Raising a lower bound with T1 and T2 operators, a few at a time: 7 electrons in 6 orbitals of the radical C[CH]NC

The radical C₃H₈N (SMILES C[CH]NC, with its heavy atoms numbered from the left). Bond lengths in Å: C1–H6 1.09; C1–H7 1.10. We keep 7 electrons in 6 localized ROHF/6-31G* orbitals of the doublet, and freeze the other 26. Filled in the mean field: 1 = σ(C1–H6), 2 = σ(C1–H7), 3 = sp(N). Half filled: 4 = p(C2). Empty: 5 = σ*(C1–H7), 6 = σ*(C1–H6).

Let a_p and b_p remove an up and a down electron from orbital p, and E_pq = a_p†a_q + b_p†b_q. Then H = Σ h_pq E_pq + ½ Σ (pq|rs) (E_pq E_rs − δ_qr E_ps) is defined by these rounded integrals, with h_pq = h_qp and (pq|rs) = (qp|rs) = (rs|pq). Any others are set to zero. That can drop small repulsion integrals, apart from their mean field, which we add to h. With that and the rounding, this H is only a model of the active space. Energies are in millihartree.
h11 = −2744, h22 = −2755, h33 = −2165, h44 = −1978, h55 = −1898, h66 = −1883, h12 = −141, h13 = −12, h14 = 11, h15 = −52, h16 = −246, h23 = 17, h24 = 27, h25 = −233, h26 = −53, h34 = −80, h35 = −12, h45 = 6, h46 = −23, h56 = −1
(11|11) = 687, (11|22) = 405, (11|33) = 178, (11|44) = 260, (11|55) = 417, (11|66) = 634, (22|22) = 673, (22|33) = 190, (22|44) = 267, (22|55) = 621, (22|66) = 414, (33|33) = 622, (33|44) = 366, (33|55) = 192, (33|66) = 181, (44|44) = 498, (44|55) = 270, (44|66) = 259, (55|55) = 622, (55|66) = 427, (66|66) = 635
(12|12) = 17, (15|15) = 20, (16|16) = 155, (24|24) = 16, (25|25) = 151, (26|26) = 19, (34|34) = 64, (45|45) = 15, (56|56) = 22
(11|12) = 21, (11|14) = −24, (11|25) = 96, (11|26) = 27, (11|34) = 30, (11|46) = 11, (22|12) = 21, (22|15) = 26, (22|16) = 93, (22|23) = 16, (22|24) = 51, (22|34) = 30, (22|45) = −40, (33|16) = 22, (33|24) = −20, (33|25) = 14, (33|34) = −95, (33|45) = 27, (44|14) = 13, (44|16) = 32, (44|23) = −10, (44|24) = −37, (44|25) = 24, (44|34) = 56, (44|35) = 12, (44|45) = 39, (44|46) = −13, (44|56) = −12, (55|12) = 15, (55|15) = 18, (55|16) = 101, (55|23) = 14, (55|24) = 45, (55|34) = 30, (55|45) = −39, (66|12) = 14, (66|14) = −21, (66|25) = 102, (66|26) = 19, (66|34) = 29, (66|46) = 13
(12|15) = 16, (12|26) = 16, (12|56) = 15, (15|26) = 14, (15|56) = 18, (16|25) = 41, (16|46) = −10, (24|25) = −20, (24|45) = −12, (25|45) = 23, (26|56) = 18

E₀ is the lowest energy of this finite-basis H for 7 electrons with total spin 1/2. ⟨H⟩ is linear in the moments γ_pq = ⟨E_pq⟩ and Γ(pq|rs) = ⟨E_pq E_rs⟩ − δ_qr γ_ps, the spin-free one- and two-electron reduced density matrices (RDMs). As H is real, we can take the state to be real, with γ_pq = γ_qp and Γ(pq|rs) = Γ(rs|pq) = Γ(qp|sr). Minimizing ⟨H⟩ over all values of the moments that meet a chosen set of necessary conditions is a semidefinite program, and gives a lower bound (the variational 2-RDM method, or bootstrap).

Our operators are the excitations E_pq, the triplet excitations M_pq = √6 b_p†a_q, the singlet pairs S_pq = b_q a_p + b_p a_q, the triplet pairs T_pq = √6 a_q a_p, the hole pairs S† and T†, and c_p = √2 a_p and c†. The square roots only clear fractions. Averaging a state over all directions of its spin leaves γ and Γ unchanged, so we always do so, for trial states too. Then γ and Γ determine the averages of our operators' products, through ⟨a_p†a_q⟩ = γ_pq/2, ⟨a_p†b_r†b_s a_q⟩ = [2Γ(pq|rs) + Γ(ps|rq)]/6 and ⟨a_p†a_r†a_s a_q⟩ = [Γ(pq|rs) − Γ(ps|rq)]/6, and the same with a and b exchanged.

The N-representability conditions that we impose are:
- Sum rules, two for the number of electrons and one for the total spin: Σ γ_pp = 7, Σ_r Γ(pq|rr) = 6γ_pq and Σ Γ(pq|qp) = −12.
- The square O†O has ⟨O†O⟩ ≥ 0 for every real combination O of the operators in a chosen basis, so that their moment matrix ⟨A†B⟩ is positive semidefinite. It has a block for each type of operator, and the constant 1 counts as type E. Complete blocks give the P (S, T), Q (S†, T†) and G (E, M) conditions.

For a cubic operator O, the three-body terms cancel in the anticommutator {O†, O} = O†O + OO†, which we take as its square. So ⟨{O†, O}⟩ ≥ 0 is one more condition on the same moments (Erdahl). Cubic operators in the basis get blocks of their own, with entries ⟨{A†, B}⟩. The blocks Ec and Ma hold the products E_pq c_r (spin 1/2) and M_pq a_r (spin 3/2), and if complete they give the T2 condition. Sc and Ta hold S_pq c_r (spin 1/2) and T_pq a_r (spin 3/2), and give T1. Not all are independent, as S_pq c_r + S_qr c_p + S_rp c_q = 0. As in the T2′ condition, block Ec can also take linear operators L′ and L″, through ⟨(O + L′)†(O + L′) + (O + L″)(O + L″)†⟩ ≥ 0. We still write this as ⟨{O†, O}⟩, counting L′ and L″ among O's terms and marking them, as in c1′ and c1″.

This H is small enough to diagonalize, so we do that first. To make a trial state, we take the main kets of the exact lowest state, and optimize and round their amplitudes. This trial state, which we don't normalize, gives an upper bound. In its kets, pq creates the singlet pair a_p†b_q† + a_q†b_p†, pp creates a_p†b_p†, and a lone p creates a_p†.
ψ = 1000|11 22 33 4⟩ − 89|22 33 66 4⟩ − 88|11 33 55 4⟩ + 18|11 33 55 2⟩ + 17|11 24 33 5⟩ − 17|11 33 44 5⟩ + 11|12 33 56 4⟩ − 9|16 25 33 4⟩ + 9|33 55 66 4⟩ + 8|11 25 33 4⟩ − 8|22 33 55 4⟩ − 8|22 33 66 1⟩ − 7|11 33 66 4⟩ − 5|12 33 55 4⟩ − 5|12 33 66 4⟩ + 2|11 23 55 4⟩ − 2|12 33 44 5⟩ − 2|14 22 33 5⟩ − 2|33 55 66 2⟩ + |11 33 56 4⟩ − |24 33 66 5⟩ + |33 44 66 5⟩
Its energy is U ≈ −10590.969, and its correlation energy, counted from its first ket, is 31. The orbitals hold 1.98, 1.98, 2.00, 1.00, 0.02 and 0.02 electrons. By the gap we mean U minus the lower bound, and by a gain or loss a rise or fall of the lower bound. We also use E₀ to judge our progress and decide when to stop.

We start with every linear and quadratic operator in the basis. The bound is then −10592.805.

At each step we look for single operators or small groups that would rule out the current minimizer, and shortlist them, mainly by cheap estimates that use ψ. We try each candidate by solving again, and keep the one that raises the bound most per operator. Those that we show or work through are picked afterwards: the winner, and a sample that favours large gains and violations. Choices are made before rounding, and ties or very near ties are broken arbitrarily. Gains, losses and computed bounds follow from the rounded gaps, so a very small gain or loss shows as zero. Moments, matrix entries, weights and other diagnostics are each rounded from unrounded values, so they can disagree in the last digits, or show as zero when small. Numbers are computed in floating point unless they are called proved. Proved bounds are rounded outwards, and the windows between them come from the printed numbers, as do percentages. By the minimizer we mean the optimal moments, taken near their analytic centre if they aren't unique.

The dual solution is a certificate: it writes ⟨H⟩ as the bound plus nonnegative terms, such as weighted squares. A term's slack is its value in ψ, so the slacks add up to the gap and show where the bound, or ψ, falls short. In a tight certificate, an operator's square can therefore have a large weight only if the operator nearly annihilates ψ. A certificate's split into squares isn't unique, so squares that we quote in different places can come from different splits.

Step 1. The gap is 1.836. We try 35 candidates, and show 5.
Terms with most slack, taking at most one from each block: the square of E11 + 0.95 E66 + 0.83 E21 − 1.37 + … with weight 43 has 0.51; the square of M25 + 0.87 M66 + 0.84 M11 + 0.64 M16 + … with weight 44 has 0.21.
The off-diagonal moments that lower the minimizer's energy most, relative to ψ, are Γ(16|16) = −0.182 (−0.177 in ψ; coefficient 155 in ⟨H⟩, counting every term with this moment), Γ(22|24) = −0.008 (0.000 in ψ; coefficient 102 in ⟨H⟩), Γ(25|25) = −0.179 (−0.174 in ψ; coefficient 151 in ⟨H⟩) and Γ(24|45) = 0.055 (0.028 in ψ; coefficient −24 in ⟨H⟩).
Gains from some candidates: E12c2, E21c2, E56c2, E65c2 and c1′ → 0.245; M42a5 → 0.009; S14c6 → 0.006; S14c6 and S46c1 → 0.035; T24a5 → 0.032.
A larger group can help where its members can't. So when progress is slow, we may also add many of a block's operators at once, and repeatedly drop those that the certificate needs least. Of the groups along the way that are small enough for one step (never over 14) and keep over 15% of the gain that the pruning starts with, we take the one that gains most per operator. Blocks that are hardly violated or lack fewer than four operators are left out. A dash means that the operators added gain too little to be worth pruning, or that pruning left no such group. In blocks Ec, Ma and Sc the pruning starts from only 64 of the missing operators.
block | lowest eigenvalue if complete | missing operators | gain from all | group left by pruning | its gain | per operator
Ec | −0.025 | 228 | 1.785 | E11c5, E12c4, E14c1, E15c1, E21c4, E22c5, E25c2, E26c1, E44c4, E56c4, E64c6, E65c2, E65c4, c4′ | 0.134 | 0.010
Ma | −0.014 | 90 | 1.400 | M44a5, M51a6, M52a5, M61a5, M62a6 | 0.433 | 0.087
Sc | −0.024 | 90 | 1.667 | S11c5, S12c6, S14c6, S22c4, S22c5, S24c5, S26c1, S45c2, S46c1, S55c2, S55c4, S56c1, S66c2 | 1.056 | 0.081
Ta | −0.010 | 20 | 0.136 | T12a6, T24a5 | 0.034 | 0.017
We keep M44a5, M51a6, M52a5, M61a5 and M62a6.

If a square averages to −v at the minimizer, forcing it up to zero should raise the bound by about kv²/2, where k is its stiffness. A new operator often gains more than that, since it allows other squares too. One extra solve gives the stiffness of every square: 1/k = gᵀ(∇²Φ)⁻¹g, where g is the gradient of that average with respect to the independent moments, and Φ = −μ Σ log det is the interior-point solver's barrier, summed over the blocks and scalar inequalities, at the central path's point with μ = gap/200.

Step 2. The gap is 1.403. We try 29 candidates, and show 11.
Slack in each block or other part of the certificate, leaving out any that rounds to zero: E 0.56, M 0.30, S 0.09, S† 0.09, T 0.02, T† 0.13, Ma 0.21.
(a) For A = S44c2,
⟨{A†, A}⟩ = 8 − 4γ22 − 8γ44 + 4Γ(22|44) + 4Γ(44|44) = −0.008
So O = A has ⟨{O†, O}⟩ = −0.0080, against 0.0013 in ψ.
Adding S44c2 would give the enlarged matrix the lowest eigenvalue −0.0078, whose eigenvector's square has stiffness 1700, which suggests a gain of 0.052. It gains 0.060.
(b) The minimizer has γ55 = 0.0195 (0.0182 in ψ) and Γ(11|55) = 0.0334 (0.0344 in ψ). For A = S15c6,
⟨{A†, A}⟩ = 4 − 2γ11 − 2γ55 − 2γ66 + 2Γ(11|55) + Γ(11|66) + 2Γ(15|51) + Γ(55|66) = −0.0043
So O = A has ⟨{O†, O}⟩ = −0.0043, against 0.00003 in ψ.
Adding S15c6 would give eigenvalue −0.0043 and stiffness 17000, so we expect 0.16. It gains 0.120.
Gains from other candidates: E26c1 → 0.095; M11a2 → 0.046; M12a6 and M21a6 → 0.093; M21a6 → 0.040; M24a5 → 0.079; M54a6 → 0.006; M65a6 → 0.004; T15a6 → 0.040; T15a6 and T24a5 → 0.089.
We keep S15c6, which takes three electrons from σ(C1–H6), σ*(C1–H7) and σ*(C1–H6).

Step 3. The gap is 1.283. We try 30 candidates, and show 8.
Terms with most slack: the square of M52a5 − 0.92 M51a6 − 0.41 M62a6 − 0.38 M61a5 + … with weight 56 has 0.21; the square of E25 − 0.87 E55 − 0.87 E22 + 0.7 + … with weight 121 has 0.15; the square of M66 − 0.84 M22 + 0.77 M25 + 0.29 M11 + … with weight 20 has 0.14.
Off the diagonal, the energy is lowered most by Γ(22|24) = −0.009 (0.000 in ψ; coefficient 102 in ⟨H⟩), Γ(33|45) = −0.019 (−0.004 in ψ; coefficient 54 in ⟨H⟩) and Γ(16|25) = −0.065 (−0.057 in ψ; coefficient 82 in ⟨H⟩).
The minimizer has Γ(24|45) = 0.052 (0.028 in ψ; coefficient −24 in ⟨H⟩) and Γ(55|55) = 0.0170 (0.0163 in ψ). For A = M52a5, B = M61a5, C = M44a5 and D = M24a5,
⟨{A†, A}⟩ = 3γ55 − Γ(22|55) − 2Γ(25|52) − 3Γ(55|55) = 0.00605
⟨{A†, B}⟩ = −2Γ(12|56) − Γ(16|52) = 0.0149, ⟨{B†, B}⟩ = 3γ66 + Γ(11|55) − 2Γ(11|66) − Γ(15|51) − Γ(16|61) − 2Γ(55|66) − Γ(56|65) = 0.096
⟨{A†, C}⟩ = −2Γ(24|45) − Γ(25|44) = −0.102, ⟨{B†, C}⟩ = −2Γ(14|46) − Γ(16|44) = −0.015, ⟨{C†, C}⟩ = 3γ44 − 3Γ(44|44) − Γ(44|55) − 2Γ(45|54) = 2.99
⟨{A†, D}⟩ = −3Γ(24|25) = −0.061, ⟨{B†, D}⟩ = −2Γ(14|26) − Γ(16|24) = 0.03, ⟨{C†, D}⟩ = 3γ24 − 3Γ(24|44) − 2Γ(24|55) − Γ(25|54) = 0.00, ⟨{D†, D}⟩ = 3γ22 − 2Γ(22|44) − 2Γ(22|55) − Γ(24|42) − Γ(25|52) + Γ(44|55) − Γ(45|54) = 3.00
So O = A − 0.15B + 0.03C + 0.02D has ⟨{O†, O}⟩ = −0.0010, against 0.0014 in ψ.
Adding M24a5 would give eigenvalue −0.0011 and stiffness 77000, so we expect 0.047. It gains 0.082.
Other candidates:
add | lowest eigenvector of the enlarged matrix | eigenvalue −v | eigenvector's square in ψ | k | kv²/2 | gain
E26c1 | E26c1 | −0.0017 | 0.00059 | 16000 | 0.023 | 0.036
M14a6 | 0.7 M62a6 − 0.5 M52a5 + 0.4 M51a6 − 0.008 M14a6 + … | −0.00016 | 0.0015 | 200000 | 0.003 | 0.008
M45a6 | 0.6 M51a6 − 0.6 M52a5 + 0.4 M62a6 − 0.009 M45a6 + … | −0.00025 | 0.0017 | 160000 | 0.005 | 0.013
S25c4 | 0.9 S15c6 + 0.5 S25c4 | −0.0016 | 0.0010 | 24000 | 0.031 | 0.043
S44c1, S44c2, S46c1 | 0.6 S44c2 + 0.6 S46c1 − 0.5 S44c1 + 0.1 S15c6 | −0.012 | 0.0014 | 1900 | 0.14 | 0.140
S44c2, S46c1 | 0.8 S44c2 + 0.6 S46c1 + 0.2 S15c6 | −0.0082 | 0.0014 | 980 | 0.033 | 0.054
T15a6, T25a6 | 0.8 T15a6 + 0.5 T25a6 | −0.0038 | 0.00032 | 9700 | 0.070 | 0.077
We keep M24a5, which takes two electrons from p(C2) and σ*(C1–H7) and puts one into σ(C1–H7).

Step 4. The gap is 1.201. We try 31 candidates, and show 4.
Gains from some candidates: E26c1 → 0.029; S26c5 → 0.048; S44c1, S44c2 and S46c1 → 0.135; S44c2 and S46c1 → 0.052.
We again add many operators at once and prune them. In blocks Ec, Ma and Sc the pruning starts from only 64 of the missing operators.
block | lowest eigenvalue if complete | missing operators | gain from all | group left by pruning | its gain | per operator
Ec | −0.019 | 228 | 1.150 | E11c6, E12c5, E15c2, E21c5, E22c6, E25c2, E26c1, E26c2, E45c2, c5″, c6″ | 0.231 | 0.021
Ma | −0.010 | 84 | 0.767 | M12a6, M21a6, M22a5, M42a4, M52a4, M65a6 | 0.261 | 0.044
Sc | −0.019 | 89 | 1.032 | S22c4, S26c1, S45c2, S55c2, S56c1, S66c2 | 0.244 | 0.041
Ta | −0.0069 | 20 | 0.251 | T14a6, T15a6, T24a5, T25a6 | 0.181 | 0.045
We keep S26c5, which takes three electrons from σ(C1–H7), σ*(C1–H7) and σ*(C1–H6).

Step 5. The gap is 1.153. We try 29 candidates, and show 14.
(a) The minimizer has γ55 = 0.0195 (0.0182 in ψ) and Γ(12|64) = −0.0023 (0.0000 in ψ; coefficient 0 in ⟨H⟩). For A = S15c6 and B = S25c4,
⟨{A†, A}⟩ = 4 − 2γ11 − 2γ55 − 2γ66 + 2Γ(11|55) + Γ(11|66) + 2Γ(15|51) + Γ(55|66) = 0
⟨{A†, B}⟩ = Γ(12|64) = −0.0023, ⟨{B†, B}⟩ = 4 − 2γ22 − 2γ44 − 2γ55 + Γ(22|44) + 2Γ(22|55) + 2Γ(25|52) + Γ(44|55) = 0.0020
So O = A + 0.7B has ⟨{O†, O}⟩ = −0.0022, against 0.0018 in ψ.
Adding S25c4 would give eigenvalue −0.0023 and stiffness 6700, so we expect 0.018. It gains 0.044.
(b) For A = S44c2,
⟨{A†, A}⟩ = 8 − 4γ22 − 8γ44 + 4Γ(22|44) + 4Γ(44|44) = −0.0042
So O = A has ⟨{O†, O}⟩ = −0.0042, against 0.0013 in ψ.
Adding S44c2 would give eigenvalue −0.0042 and stiffness 2100, so we expect 0.019. It gains 0.028.
(c) The minimizer has γ55 = 0.0195 (0.0182 in ψ) and γ66 = 0.0180 (0.0172 in ψ). For A = T15a6,
⟨{A†, A}⟩ = 6 − 3γ11 − 3γ55 − 3γ66 + Γ(11|55) + Γ(11|66) − Γ(15|51) − Γ(16|61) + Γ(55|66) − Γ(56|65) = −0.0021
So O = A has ⟨{O†, O}⟩ = −0.0021, against 0.00002 in ψ.
Adding T15a6 would give eigenvalue −0.0021 and stiffness 11000, so we expect 0.024. It gains 0.030.
Gains from other candidates: E26c1 → 0.023; M41a6 → 0.022; M42a5 → 0.011; M52a4 → 0.017; S24c5 → 0.016; S25c6 → 0.018; S44c2 and S46c1 → 0.058; S46c2 → 0.017; S46c5 → 0.008; S56c1 → 0.014; T15a6 and T24a5 → 0.071.
We keep S25c4, which takes three electrons from σ(C1–H7), p(C2) and σ*(C1–H7). Since S25c4 takes an electron from the nearly empty σ*(C1–H7), and its adjoint puts an electron into the nearly full σ(C1–H7), both nearly annihilate ψ, and its square averages to only 0.0037 there. The new certificate has S25c4 in the square of S15c6 + 0.26 S25c4 − 0.25 S26c5, with weight 52.

Step 6. The gap is 1.109. We try 29 candidates, and show 10.
The minimizer has γ55 = 0.0195 (0.0182 in ψ) and γ12 = 0.0031 (0.0021 in ψ; coefficient −282 in ⟨H⟩). For A = T15a6 and B = T25a6,
⟨{A†, A}⟩ = 6 − 3γ11 − 3γ55 − 3γ66 + Γ(11|55) + Γ(11|66) − Γ(15|51) − Γ(16|61) + Γ(55|66) − Γ(56|65) = −0.0020
⟨{A†, B}⟩ = −3γ12 + Γ(12|55) + Γ(12|66) − Γ(15|52) − Γ(16|62) = −0.0023, ⟨{B†, B}⟩ = 6 − 3γ22 − 3γ55 − 3γ66 + Γ(22|55) + Γ(22|66) − Γ(25|52) − Γ(26|62) + Γ(55|66) − Γ(56|65) = 0.002
So O = A + 0.5B has ⟨{O†, O}⟩ = −0.0038, against 0.00026 in ψ.
Adding T15a6 and T25a6 would give eigenvalue −0.0031 and stiffness 11000, so we expect 0.053. They gain 0.058, and separately they gain 0.021 and 0.000.
Other candidates:
add | eigenvector | −v | in ψ | k | kv²/2 | gain
E26c1 | E26c1 | −0.0011 | 0.00059 | 22000 | 0.013 | 0.016
E46c1 | E46c1 | −0.0018 | 0.0017 | 210 | <0.001 | 0.000
M21a6 | 0.7 M62a6 − 0.7 M21a6 + 0.2 M61a5 − 0.04 M52a5 + … | −0.0014 | 0.00053 | 12000 | 0.012 | 0.019
M22a4 | 0.9 M22a4 + 0.5 M62a6 + 0.1 M61a5 − 0.1 M52a5 + … | −0.0036 | 0.0039 | 460 | 0.003 | 0.007
M52a4 | 0.9 M52a5 − 0.3 M51a6 − 0.2 M61a5 + 0.012 M52a4 + … | −0.00033 | 0.0021 | 130000 | 0.007 | 0.020
S15c2 | 0.9 S26c5 − 0.4 S15c2 + 0.3 S25c4 + 0.1 S15c6 | −0.00048 | 0.0014 | 31000 | 0.004 | 0.009
S16c5 | 0.9 S26c5 − 0.3 S15c6 + 0.3 S16c5 + … | −0.00036 | 0.0010 | 79000 | 0.005 | 0.010
S44c2 | 0.9 S44c2 − 0.3 S25c4 + 0.2 S26c5 − 0.04 S15c6 | −0.0044 | 0.0015 | 2600 | 0.025 | 0.043
T15a6, T24a5, T25a6 | 0.7 T15a6 − 0.6 T24a5 + 0.3 T25a6 | −0.0042 | 0.00047 | 3400 | 0.030 | 0.063
We keep S44c2, which takes three electrons from σ(C1–H7) and p(C2). The new certificate has S44c2 in the square of S15c6 − 0.46 S44c2 + 0.23 S25c4 − 0.23 S26c5, with weight 55, and its cross terms with S44c2 supply 24 of the coefficient 78 of Γ(44|45) in ⟨H⟩.

Step 7. The gap is 1.066. We try 41 candidates, and show 7.
Gains from some candidates: M22a4 → 0.007; M44a6 → 0.026; S22c5 → 0.021; S44c1 → 0.005; S46c1 → 0.006; S55c4 → 0.018; S56c2 → 0.019.
We again add many operators at once and prune them. In blocks Ec, Ma and Sc the pruning starts from only 64 of the missing operators.
block | lowest eigenvalue if complete | missing operators | gain from all | group left by pruning | its gain | per operator
Ec | −0.017 | 228 | 1.015 | E11c6, E12c5, E15c2, E21c5, E22c5, E22c6, E25c2, E26c1, E26c2, E41c6, E45c2, c6″ | 0.145 | 0.012
Ma | −0.011 | 84 | 0.634 | M11a4, M11a5, M12a6, M21a6, M22a4, M22a5, M22a6, M42a4, M51a2, M52a4, M54a5, M64a6, M65a6 | 0.362 | 0.028
Sc | −0.018 | 86 | 0.897 | S22c4, S55c2, S56c1, S66c2 | 0.158 | 0.040
Ta | −0.0057 | 20 | 0.135 | T14a6, T15a6, T24a5, T24a6, T25a6 | 0.101 | 0.020
We keep S22c4, S55c2, S56c1 and S66c2.

Step 8. The gap is 0.908. We try 30 candidates, and show 12.
(a) The minimizer has Γ(55|66) = 0.0040 (0.0015 in ψ) and Γ(66|66) = 0.0169 (0.0161 in ψ). For A = M51a6, B = M65a6 and C = M61a5,
⟨{A†, A}⟩ = 3γ55 − 2Γ(11|55) + Γ(11|66) − Γ(15|51) − Γ(16|61) − 2Γ(55|66) − Γ(56|65) = 0.0014
⟨{A†, B}⟩ = −3Γ(15|65) = 0.0009, ⟨{B†, B}⟩ = 3γ66 − Γ(55|66) − 2Γ(56|65) − 3Γ(66|66) = 0.0001
⟨{A†, C}⟩ = −3Γ(56|56) = −0.011, ⟨{B†, C}⟩ = Γ(15|56) − Γ(16|55) + 3Γ(16|66) = 0.001, ⟨{C†, C}⟩ = 3γ66 + Γ(11|55) − 2Γ(11|66) − Γ(15|51) − Γ(16|61) − 2Γ(55|66) − Γ(56|65) = 0.09
So O = A − B + 0.1C has ⟨{O†, O}⟩ = −0.0018, against 0.0015 in ψ.
Adding M65a6 would give eigenvalue −0.0011 and stiffness 17000, so we expect 0.010. It gains 0.010.
(b) The minimizer has γ45 = −0.013 (−0.002 in ψ; coefficient 12 in ⟨H⟩). For A = S25c4, B = S24c5, C = S55c2 and D = S22c4,
⟨{A†, A}⟩ = 4 − 2γ22 − 2γ44 − 2γ55 + Γ(22|44) + 2Γ(22|55) + 2Γ(25|52) + Γ(44|55) = 0.0025
⟨{A†, B}⟩ = −2 + γ22 + γ44 + γ55 − Γ(22|44) − Γ(22|55) − Γ(24|42) − Γ(25|52) + Γ(45|54) = −0.0046, ⟨{B†, B}⟩ = 4 − 2γ22 − 2γ44 − 2γ55 + 2Γ(22|44) + Γ(22|55) + 2Γ(24|42) + Γ(44|55) = 0.0095
⟨{A†, C}⟩ = 2γ45 + 2Γ(24|52) − 2Γ(45|55) = 0.0000, ⟨{B†, C}⟩ = 2γ45 − 2Γ(22|45) − 2Γ(24|52) − 2Γ(45|55) = −0.0014, ⟨{C†, C}⟩ = 8 − 4γ22 − 8γ55 + 4Γ(22|55) + 4Γ(55|55) = 0.0033
⟨{A†, D}⟩ = −4γ25 + 4Γ(22|25) + 2Γ(25|44) = −0.004, ⟨{B†, D}⟩ = 2γ25 − 2Γ(22|25) + 2Γ(24|45) = 0.100, ⟨{C†, D}⟩ = −4Γ(25|45) = 0.072, ⟨{D†, D}⟩ = 8 − 8γ22 − 4γ44 + 4Γ(22|22) + 4Γ(22|44) = 3.99
So O = A + 0.9B + 0.8C − 0.04D has ⟨{O†, O}⟩ = −0.0031, against 0.0036 in ψ.
Adding S24c5 would give eigenvalue −0.0025 and stiffness 9100, so we expect 0.028. It gains 0.055.
Gains from other candidates: E46c1 → 0.000; M22a4 → 0.006; M52a4 → 0.028; S22c5 → 0.020; S26c1 → 0.022; S45c2 → 0.055; S46c1 → 0.003; S55c4 → 0.026; T12a5 and T24a5 → 0.007; T24a5 → 0.002.
We keep S24c5, which takes three electrons from σ(C1–H7), p(C2) and σ*(C1–H7). Since S24c5 takes an electron from the nearly empty σ*(C1–H7), and its adjoint puts an electron into the nearly full σ(C1–H7), both nearly annihilate ψ, and its square averages to only 0.0029 there. The new certificate has S24c5 in the square of S15c6 + 0.79 S55c2 + 0.3 S24c5 + 0.24 S25c4 + …, with weight 52, and its cross terms with S24c5 supply −50 of the coefficient −78 of Γ(45|55) in ⟨H⟩.

Step 9. The gap is 0.853. We try 29 candidates, and show 6.
Terms with most slack: the square of M52a5 + 0.39 M51a6 − 0.12 M61a5 − 0.12 M62a6 + … with weight 97 has 0.15; the square of E55 + 0.99 E22 − 0.96 E66 − 0.95 E11 + … with weight 46 has 0.10; the square of M25 − 0.26 M66 − 0.16 M11 − 0.11 M26 + … with weight 64 has 0.06.
Gains from some candidates: M22a5, M42a5 and M65a6 → 0.087; M52a4 → 0.024; S14c6 → 0.003; S14c6, S44c1 and S46c1 → 0.041; S22c5 → 0.035; S44c1 and S46c1 → 0.018.
We again add many operators at once and prune them. In blocks Ec, Ma and Sc the pruning starts from only 64 of the missing operators.
block | lowest eigenvalue if complete | missing operators | gain from all | group left by pruning | its gain | per operator
Ec | −0.016 | 228 | 0.802 | E11c2, E11c6, E12c5, E16c6, E22c2, E41c6, E44c1, E45c2, E46c1, E62c6, c1′, c2′, c2″, c6″ | 0.033 | 0.0024
Ma | −0.0077 | 84 | 0.486 | M22a4, M42a5, M54a5 | 0.090 | 0.030
Sc | −0.015 | 81 | 0.684 | S22c5, S26c1, S55c4 | 0.116 | 0.039
Ta | −0.0048 | 20 | 0.097 | T12a6, T14a6, T15a6, T24a5, T24a6, T25a6 | 0.063 | 0.011
We keep S22c5, S26c1 and S55c4.

Step 10. The gap is 0.737. We try 31 candidates, and show 7.
The minimizer has γ55 = 0.0192 (0.0182 in ψ). For A = S22c5, B = S11c5 and C = S55c4,
⟨{A†, A}⟩ = 8 − 8γ22 − 4γ55 + 4Γ(22|22) + 4Γ(22|55) = 0.0020
⟨{A†, B}⟩ = 4Γ(12|12) = 0.0153, ⟨{B†, B}⟩ = 8 − 8γ11 − 4γ55 + 4Γ(11|11) + 4Γ(11|55) = 0.13
⟨{A†, C}⟩ = −4Γ(24|25) = −0.069, ⟨{B†, C}⟩ = −4Γ(14|15) = 0.02, ⟨{C†, C}⟩ = 8 − 4γ44 − 8γ55 + 4Γ(44|55) + 4Γ(55|55) = 3.99
So O = A − 0.1B + 0.02C has ⟨{O†, O}⟩ = −0.0010, against 0.00018 in ψ.
Adding S11c5 would give eigenvalue −0.0018 and stiffness 19000, so we expect 0.031. It gains 0.045.
Other candidates:
add | eigenvector | −v | in ψ | k | kv²/2 | gain
E46c1 | E46c1 | −0.0042 | 0.0017 | 270 | 0.002 | 0.001
S12c6 | 0.8 S22c5 + 0.5 S12c6 + 0.2 S24c5 + 0.1 S25c4 + … | −0.0014 | 0.00036 | 37000 | 0.036 | 0.047
S45c1, S46c1 | 0.9 S46c1 + 0.3 S45c1 − 0.2 S24c5 − 0.1 S26c1 + … | −0.0090 | 0.0040 | 590 | 0.024 | 0.028
S46c1 | S46c1 − 0.2 S26c1 − 0.2 S25c4 + 0.1 S15c6 + … | −0.0057 | 0.0012 | 300 | 0.005 | 0.011
S46c2 | 0.6 S24c5 + 0.5 S25c4 − 0.4 S26c1 − 0.3 S46c2 + … | −0.0015 | 0.0030 | 5200 | 0.006 | 0.016
T24a5 | T24a5 | −0.0013 | 0.0012 | 2300 | 0.002 | 0.003
We keep S12c6, which takes three electrons from σ(C1–H6), σ(C1–H7) and σ*(C1–H6). The new certificate has S12c6 in the square of S22c5 + 0.51 S12c6 + 0.44 S15c6 − 0.17 S56c1 + …, with weight 38, and its cross terms with S12c6 supply 40 of the coefficient 192 of Γ(11|25) in ⟨H⟩.

Step 11. The gap is 0.690. We try 31 candidates, and show 10.
add | eigenvector | −v | in ψ | k | kv²/2 | gain
M52a4 | M52a5 − 0.1 M61a5 + 0.04 M62a6 + 0.011 M52a4 + … | −0.00033 | 0.0015 | 170000 | 0.009 | 0.016
M54a5 | 0.8 M52a5 + 0.5 M54a5 − 0.2 M51a6 − 0.1 M61a5 + … | −0.00072 | 0.0018 | 21000 | 0.005 | 0.016
S14c2 | 0.6 S55c2 − 0.4 S24c5 − 0.4 S25c4 + 0.023 S14c2 + … | −0.00094 | 0.0016 | 17000 | 0.008 | 0.022
S14c5 | 0.8 S24c5 + 0.3 S14c5 − 0.3 S22c5 − 0.3 S44c2 + … | −0.0023 | 0.0052 | 900 | 0.002 | 0.006
S14c6 | 0.6 S14c6 + 0.4 S56c1 − 0.4 S15c6 − 0.3 S26c5 + … | −0.0015 | 0.00063 | 940 | 0.001 | 0.004
S14c6, S45c1, S46c1 | 0.8 S46c1 − 0.4 S14c6 + 0.3 S45c1 − 0.2 S24c5 + … | −0.011 | 0.0038 | 770 | 0.047 | 0.127
S44c5 | 0.7 S24c5 − 0.7 S44c5 − 0.2 S44c2 + 0.2 S26c5 + … | −0.0020 | 0.00093 | 4100 | 0.008 | 0.020
S45c1, S46c1 | 0.9 S46c1 + 0.3 S45c1 − 0.1 S24c5 − 0.1 S26c1 + … | −0.0086 | 0.0039 | 610 | 0.023 | 0.031
S46c1 | S46c1 − 0.2 S56c1 − 0.1 S26c1 − 0.1 S25c4 + … | −0.0054 | 0.0011 | 330 | 0.005 | 0.010
T24a5 | T24a5 | −0.0016 | 0.0012 | 2500 | 0.003 | 0.006
We keep S14c6, S45c1 and S46c1.

Step 12. The gap is 0.563. We try 29 candidates, and show 10.
Slack by part: E 0.20, M 0.06, S 0.03, S† 0.03, T† 0.02, Ma 0.08, Sc 0.14.
add | eigenvector | −v | in ψ | k | kv²/2 | gain
M11a5, M12a5, M12a6 | 0.6 M11a5 − 0.6 M52a5 + 0.5 M12a5 + 0.1 M12a6 + … | −0.0012 | 0.0011 | 19000 | 0.014 | 0.015
M42a5 | 0.9 M52a5 − 0.4 M42a5 − 0.2 M61a5 − 0.1 M51a6 + … | −0.00052 | 0.00077 | 180000 | 0.024 | 0.027
M54a5 | 0.9 M52a5 + 0.3 M54a5 − 0.2 M51a6 − 0.1 M61a5 + … | −0.00044 | 0.00095 | 80000 | 0.008 | 0.012
S12c4 | 0.7 S24c5 + 0.3 S14c6 − 0.3 S46c1 + 0.022 S12c4 + … | −0.00086 | 0.0012 | 26000 | 0.010 | 0.023
S14c2 | 0.6 S24c5 + 0.5 S25c4 − 0.4 S55c2 − 0.03 S14c2 + … | −0.0019 | 0.0026 | 6400 | 0.012 | 0.033
S15c2 | 0.7 S15c2 + 0.4 S55c2 − 0.3 S25c4 − 0.3 S24c5 + … | −0.0028 | 0.00084 | 2500 | 0.010 | 0.029
S24c1 | 0.5 S56c1 − 0.4 S55c2 − 0.4 S26c1 + 0.024 S24c1 + … | −0.00074 | 0.0018 | 15000 | 0.004 | 0.014
S45c6 | 0.8 S14c6 − 0.5 S46c1 + 0.2 S15c6 + 0.04 S45c6 + … | −0.0026 | 0.0038 | 1500 | 0.005 | 0.019
T15a6, T24a6, T25a6 | 0.7 T15a6 + 0.7 T25a6 − 0.09 T24a6 | −0.0015 | 0.00046 | 15000 | 0.017 | 0.023
T15a6, T25a6 | 0.8 T15a6 + 0.6 T25a6 | −0.0011 | 0.00046 | 23000 | 0.014 | 0.019
We keep S14c2, which takes three electrons from σ(C1–H6), σ(C1–H7) and p(C2).

Step 13. The gap is 0.530. We try 30 candidates, and show 10.
Terms with most slack: the square of E11 + 0.99 E66 − 0.47 E16 − 1.95 + … with weight 136 has 0.08; the square of M52a5 − 0.4 M51a6 − 0.31 M62a6 − 0.25 M61a5 + … with weight 55 has 0.07.
(a) The minimizer has Γ(11|14) = 0.0012 (0.0001 in ψ; coefficient −48 in ⟨H⟩) and γ66 = 0.0178 (0.0172 in ψ). For A = S11c6, B = S46c1 and C = S14c6,
⟨{A†, A}⟩ = 8 − 8γ11 − 4γ66 + 4Γ(11|11) + 4Γ(11|66) = 0.0011
⟨{A†, B}⟩ = 2γ14 − 2Γ(11|14) − 2Γ(14|66) − 2Γ(16|64) = −0.0017, ⟨{B†, B}⟩ = 4 − 2γ11 − 2γ44 − 2γ66 + Γ(11|44) + Γ(11|66) + 2Γ(44|66) + 2Γ(46|64) = 0.0014
⟨{A†, C}⟩ = −4γ14 + 4Γ(11|14) + 2Γ(14|66) = 0.0016, ⟨{B†, C}⟩ = −2 + γ11 + γ44 + γ66 − Γ(11|44) − Γ(14|41) + Γ(16|61) − Γ(44|66) − Γ(46|64) = 0.0004, ⟨{C†, C}⟩ = 4 − 2γ11 − 2γ44 − 2γ66 + 2Γ(11|44) + Γ(11|66) + 2Γ(14|41) + Γ(44|66) = 0.0016
So O = A + 0.8B − 0.7C has ⟨{O†, O}⟩ = −0.0026, against 0.0023 in ψ.
Adding S11c6 would give eigenvalue −0.0018 and stiffness 4800, so we expect 0.008. It gains 0.022.
(b) The minimizer has γ66 = 0.0178 (0.0172 in ψ) and Γ(22|66) = 0.0318 (0.0327 in ψ). For A = S12c6 and B = S11c5,
⟨{A†, A}⟩ = 4 − 2γ11 − 2γ22 − 2γ66 + 2Γ(11|22) + Γ(11|66) + 2Γ(12|21) + Γ(22|66) = 0.0036
⟨{A†, B}⟩ = 2Γ(12|56) = −0.0236, ⟨{B†, B}⟩ = 8 − 8γ11 − 4γ55 + 4Γ(11|11) + 4Γ(11|55) = 0.126
So O = A + 0.2B has ⟨{O†, O}⟩ = −0.00080, against 0.00083 in ψ.
Adding S11c5 would give eigenvalue −0.0011 and stiffness 19000, so we expect 0.011. It gains 0.025.
Gains from other candidates: M42a5 → 0.024; M54a5 → 0.013; M61a6 → 0.006; S15c2 → 0.022; S26c4 → 0.008; S44c1 → 0.005; S55c6 → 0.007; T15a6 and T25a6 → 0.011.
We keep S11c5, which takes three electrons from σ(C1–H6) and σ*(C1–H7).

Step 14. The gap is 0.505. We try 30 candidates, and show 5.
Gains from some candidates: M42a5 → 0.016; M44a6 → 0.004; S15c2 → 0.019; S22c1 → 0.017; S66c1 → 0.010.
We again add many operators at once and prune them. In blocks Ec, Ma and Sc the pruning starts from only 64 of the missing operators.
block | lowest eigenvalue if complete | missing operators | gain from all | group left by pruning | its gain | per operator
Ec | −0.0058 | 228 | 0.454 | – | – | –
Ma | −0.0048 | 84 | 0.253 | M11a4, M11a5, M11a6, M12a6, M21a5, M22a4, M22a5, M42a4, M51a2, M52a4, M52a6, M54a5, M61a6, M64a6 | 0.114 | 0.0081
Sc | −0.0070 | 72 | 0.336 | S22c1, S25c6, S44c6, S55c1 | 0.114 | 0.029
Ta | −0.0017 | 20 | 0.027 | – | – | –
We keep S22c1, S25c6, S44c6 and S55c1.

Step 15. The gap is 0.391. We try 31 candidates, and show 8.
Slack by part: E 0.135, M 0.036, S 0.017, S† 0.035, T† 0.005, Ma 0.014, Sc 0.149.
Terms with most slack: the square of E11 + 0.99 E66 − 0.81 E25 − 1.94 + … with weight 97 has 0.06; the square of S56c1 − 0.96 S12c6 − 0.43 S26c5 − 0.4 S25c6 + … with weight 43 has 0.06; the square of M25 − 0.48 M16 + 0.15 M15 − 0.13 M26 + … with weight 77 has 0.019.
(a) The minimizer has Γ(22|45) = −0.004 (0.000 in ψ; coefficient −80 in ⟨H⟩) and Γ(14|22) = −0.002 (0.002 in ψ; coefficient 0 in ⟨H⟩). For A = S15c2, B = S24c5, C = S25c4 and D = S55c2,
⟨{A†, A}⟩ = 4 − 2γ11 − 2γ22 − 2γ55 + Γ(11|22) + 2Γ(11|55) + 2Γ(15|51) + Γ(22|55) = 0.0010
⟨{A†, B}⟩ = γ14 − Γ(12|24) − Γ(14|22) − Γ(14|55) − Γ(15|54) = 0.0013, ⟨{B†, B}⟩ = 4 − 2γ22 − 2γ44 − 2γ55 + 2Γ(22|44) + Γ(22|55) + 2Γ(24|42) + Γ(44|55) = 0.0035
⟨{A†, C}⟩ = γ14 + Γ(12|24) − Γ(14|55) − Γ(15|54) = 0.0019, ⟨{B†, C}⟩ = −2 + γ22 + γ44 + γ55 − Γ(22|44) − Γ(22|55) − Γ(24|42) − Γ(25|52) + Γ(45|54) = −0.0020, ⟨{C†, C}⟩ = 4 − 2γ22 − 2γ44 − 2γ55 + Γ(22|44) + 2Γ(22|55) + 2Γ(25|52) + Γ(44|55) = 0.0035
⟨{A†, D}⟩ = −4γ15 + 2Γ(15|22) + 4Γ(15|55) = −0.0018, ⟨{B†, D}⟩ = 2γ45 − 2Γ(22|45) − 2Γ(24|52) − 2Γ(45|55) = 0.0008, ⟨{C†, D}⟩ = 2γ45 + 2Γ(24|52) − 2Γ(45|55) = 0.0002, ⟨{D†, D}⟩ = 8 − 4γ22 − 8γ55 + 4Γ(22|55) + 4Γ(55|55) = 0.003
So O = A − 0.6B − 0.6C + 0.5D has ⟨{O†, O}⟩ = −0.0034, against 0.0023 in ψ.
Adding S15c2 would give eigenvalue −0.0024 and stiffness 3300, so we expect 0.010. It gains 0.019.
(b) The minimizer has γ46 = 0.0030 (0.0001 in ψ; coefficient −46 in ⟨H⟩). For A = S66c1, B = S46c1 and C = S55c1,
⟨{A†, A}⟩ = 8 − 4γ11 − 8γ66 + 4Γ(11|66) + 4Γ(66|66) = 0.00172
⟨{A†, B}⟩ = −4γ46 + 2Γ(11|46) + 4Γ(46|66) = −0.00142, ⟨{B†, B}⟩ = 4 − 2γ11 − 2γ44 − 2γ66 + Γ(11|44) + Γ(11|66) + 2Γ(44|66) + 2Γ(46|64) = 0.0015
⟨{A†, C}⟩ = 4Γ(56|56) = 0.0127, ⟨{B†, C}⟩ = 4Γ(45|65) = −0.0013, ⟨{C†, C}⟩ = 8 − 4γ11 − 8γ55 + 4Γ(11|55) + 4Γ(55|55) = 0.127
So O = A + 0.7B − 0.1C has ⟨{O†, O}⟩ = −0.00062, against 0.0013 in ψ.
Adding S66c1 would give eigenvalue −0.0012 and stiffness 5500, so we expect 0.004. It gains 0.013.
Gains from other candidates: M42a5 → 0.005; S11c6 → 0.010; S12c5 → 0.008; S24c6 → 0.012; S44c1 → 0.006; S44c5 → 0.011.
We keep S15c2, which takes three electrons from σ(C1–H6), σ(C1–H7) and σ*(C1–H7).

Step 16. The gap is 0.372. We try 31 candidates, and show 10.
(a) The minimizer has γ14 = −0.0008 (0.0008 in ψ; coefficient 22 in ⟨H⟩) and γ24 = −0.0054 (−0.0021 in ψ; coefficient 54 in ⟨H⟩). For A = S14c6, B = S44c6 and C = S24c6,
⟨{A†, A}⟩ = 4 − 2γ11 − 2γ44 − 2γ66 + 2Γ(11|44) + Γ(11|66) + 2Γ(14|41) + Γ(44|66) = 0.0015
⟨{A†, B}⟩ = −4γ14 + 4Γ(14|44) + 2Γ(14|66) = 0.00009, ⟨{B†, B}⟩ = 8 − 8γ44 − 4γ66 + 4Γ(44|44) + 4Γ(44|66) = 0.0029
⟨{A†, C}⟩ = −2γ12 + 2Γ(12|44) + Γ(12|66) + 2Γ(14|42) = −0.0063, ⟨{B†, C}⟩ = −4γ24 + 4Γ(24|44) + 2Γ(24|66) = 0.0077, ⟨{C†, C}⟩ = 4 − 2γ22 − 2γ44 − 2γ66 + 2Γ(22|44) + Γ(22|66) + 2Γ(24|42) + Γ(44|66) = 0.035
So O = A − 0.8B + 0.3C has ⟨{O†, O}⟩ = −0.0011, against 0.0037 in ψ.
Adding S24c6 would give eigenvalue −0.0018 and stiffness 2400, so we expect 0.004. It gains 0.015.
(b) The minimizer has γ46 = 0.0029 (0.0001 in ψ; coefficient −46 in ⟨H⟩) and Γ(11|16) = 0.0015 (0.0000 in ψ; coefficient 0 in ⟨H⟩). For A = S46c1, B = S11c6, C = S66c1 and D = S24c6,
⟨{A†, A}⟩ = 4 − 2γ11 − 2γ44 − 2γ66 + Γ(11|44) + Γ(11|66) + 2Γ(44|66) + 2Γ(46|64) = 0.0015
⟨{A†, B}⟩ = 2γ14 − 2Γ(11|14) − 2Γ(14|66) − 2Γ(16|64) = −0.00152, ⟨{B†, B}⟩ = 8 − 8γ11 − 4γ66 + 4Γ(11|11) + 4Γ(11|66) = 0.0011
⟨{A†, C}⟩ = −4γ46 + 2Γ(11|46) + 4Γ(46|66) = −0.0014, ⟨{B†, C}⟩ = 4γ16 − 4Γ(11|16) − 4Γ(16|66) = −0.0004, ⟨{C†, C}⟩ = 8 − 4γ11 − 8γ66 + 4Γ(11|66) + 4Γ(66|66) = 0.0015
⟨{A†, D}⟩ = γ12 − Γ(12|44) − Γ(14|42) + Γ(16|62) = 0.0032, ⟨{B†, D}⟩ = 4Γ(12|14) = −0.0014, ⟨{C†, D}⟩ = −2Γ(12|64) − 2Γ(14|62) = 0.000, ⟨{D†, D}⟩ = 4 − 2γ22 − 2γ44 − 2γ66 + 2Γ(22|44) + Γ(22|66) + 2Γ(24|42) + Γ(44|66) = 0.03
So O = A + 0.8B + 0.7C − 0.1D has ⟨{O†, O}⟩ = −0.0020, against 0.0029 in ψ.
Adding S11c6, S24c6 and S66c1 would give eigenvalue −0.0028 and stiffness 3800, so we expect 0.015. They gain 0.041, and separately they gain 0.010, 0.015 and 0.011.
Gains from other candidates: M42a5 → 0.006; S11c2 → 0.005; S14c5 → 0.008; S34c5 → 0.011; S44c1 → 0.006; S44c5 → 0.012; S55c3 → 0.005; S55c6 → 0.012.
We keep S24c6, which takes three electrons from σ(C1–H7), p(C2) and σ*(C1–H6).

In tables, O combines the new operators, and perhaps some already in the basis, so that its square has a negative average at the minimizer.

Steps 17 to 22, showing only what we keep:
step | gap | add | O | ⟨{O†, O}⟩ | in ψ | gain
17 | 0.357 | S55c6 | S12c6 + 0.18 S11c5 − 0.04 S24c6 − 0.006 S55c6 | −0.00021 | 0.00049 | 0.017
18 | 0.340 | S11c6, S66c1 | S46c1 + S66c1 + 0.9 S11c6 − 0.8 S14c6 | −0.0061 | 0.0041 | 0.040
19 | 0.300 | S12c4 | S25c6 − 0.4 S44c6 + 0.4 S66c1 − 0.2 S55c1 + 0.01 S12c4 + 0.01 S14c2 | −0.00011 | 0.00013 | 0.019
20 | 0.281 | S12c5 | S11c6 + 0.6 S15c2 + 0.5 S12c5 + 0.3 S46c1 − 0.05 S45c1 | −0.00036 | 0.00027 | 0.020
21 | 0.261 | S11c2 | S66c1 − 0.08 S55c1 + 0.07 S66c2 + 0.01 S11c2 | −0.00025 | 0.00032 | 0.014
22 | 0.247 | S11c4 | S66c1 − 0.08 S55c1 + 0.07 S66c2 + 0.01 S11c2 + 0.01 S11c4 | −0.00034 | 0.000091 | 0.018

With 37 operators added, the bound is −10591.198 and the gap is 0.229. We stop here to keep the program small.

To judge what completing one block would gain, we can add up kv²/2 over the negative eigenvectors that it would have at the last minimizer:
block | lowest eigenvalue | Σ kv²/2 | gain
Ec | −0.0020 | 0.18 | 0.178
Ma | −0.0010 | 0.067 | 0.060
Sc | −0.0011 | 0.023 | 0.060
Ta | −0.00034 | 0.001 | 0.002
Completing every cubic block would leave a gap of 0.051.

To see which of the first 18 choices still matter, we take each out of the final basis in turn:
operators | gain when added | loss if removed now
M44a5, M51a6, M52a5, M61a5, M62a6 | 0.433 | 0.000
S15c6 | 0.120 | 0.029
M24a5 | 0.082 | 0.000
S26c5 | 0.048 | 0.010
S25c4 | 0.044 | 0.179
S44c2 | 0.043 | 0.036
S22c4, S55c2, S56c1, S66c2 | 0.158 | 0.209
S24c5 | 0.055 | 0.252
S22c5, S26c1, S55c4 | 0.116 | 0.280
S12c6 | 0.047 | 0.032
S14c6, S45c1, S46c1 | 0.127 | 0.223
S14c2 | 0.033 | 0.020
S11c5 | 0.025 | 0.029
S22c1, S25c6, S44c6, S55c1 | 0.114 | 0.135
S15c2 | 0.019 | 0.024
S24c6 | 0.015 | 0.020
S55c6 | 0.017 | 0.029
S11c6, S66c1 | 0.040 | 0.079

Call an orbital full if it holds over 1.5 electrons in ψ, empty if under 0.5, and otherwise half-full. This is what the bound loses when a whole class of operators is taken out of the basis, leaving aside the constant and any linear operators:
block | takes electrons from | puts them into | operators | loss
Ma | empty, half-full | full | 1 | 0.000
Ma | empty, half-full | half-full | 1 | 0.000
Ma | empty, full | empty | 4 | 0.000
Sc | full, full, full | – | 2 | 0.041
Sc | full, full, half-full | – | 4 | 0.226
Sc | empty, full, full | – | 7 | 0.375
Sc | empty, full, half-full | – | 6 | 0.421
Sc | empty, empty, full | – | 8 | 0.493
Sc | full, half-full, half-full | – | 1 | 0.036
Sc | empty, half-full, half-full | – | 1 | 0.048
Sc | empty, empty, half-full | – | 1 | 0.182
Sc | empty, empty, empty | – | 1 | 0.029

The sum-of-squares certificate for the conditions that we chose, rounded to rational numbers and verified in exact arithmetic, proves E₀ ≥ −10591.199. These are some of its main squares:
weight | operator | slack
371 | E16 + 0.23 E25 + 0.14 E55 − 0.51 + … | 0.030
174 | M25 + 0.12 M66 + 0.11 M22 + 0.1 M55 + … | 0.020
127 | S25c6 − 0.31 S56c1 − 0.29 S44c6 + 0.22 S26c5 + … | 0.015
103 | S24c5 + 0.5 S25c4 + 0.47 S14c6 − 0.46 S46c1 + … | 0.025
71 | S22c5 − 0.39 S44c2 + 0.28 S11c6 + 0.23 S15c2 + … | 0.011
51 | S15c6 + 0.85 S55c2 + 0.35 S12c6 + 0.2 S44c6 + … | 0.009

With the trial state, we have proved −10591.199 ≤ E₀ ≤ −10590.969, a window of 0.230, or 0.74% of ψ's correlation energy. Our earlier diagonalization gave E₀ ≈ −10591.008, so the lower bound is off by 0.191 and the upper by 0.039.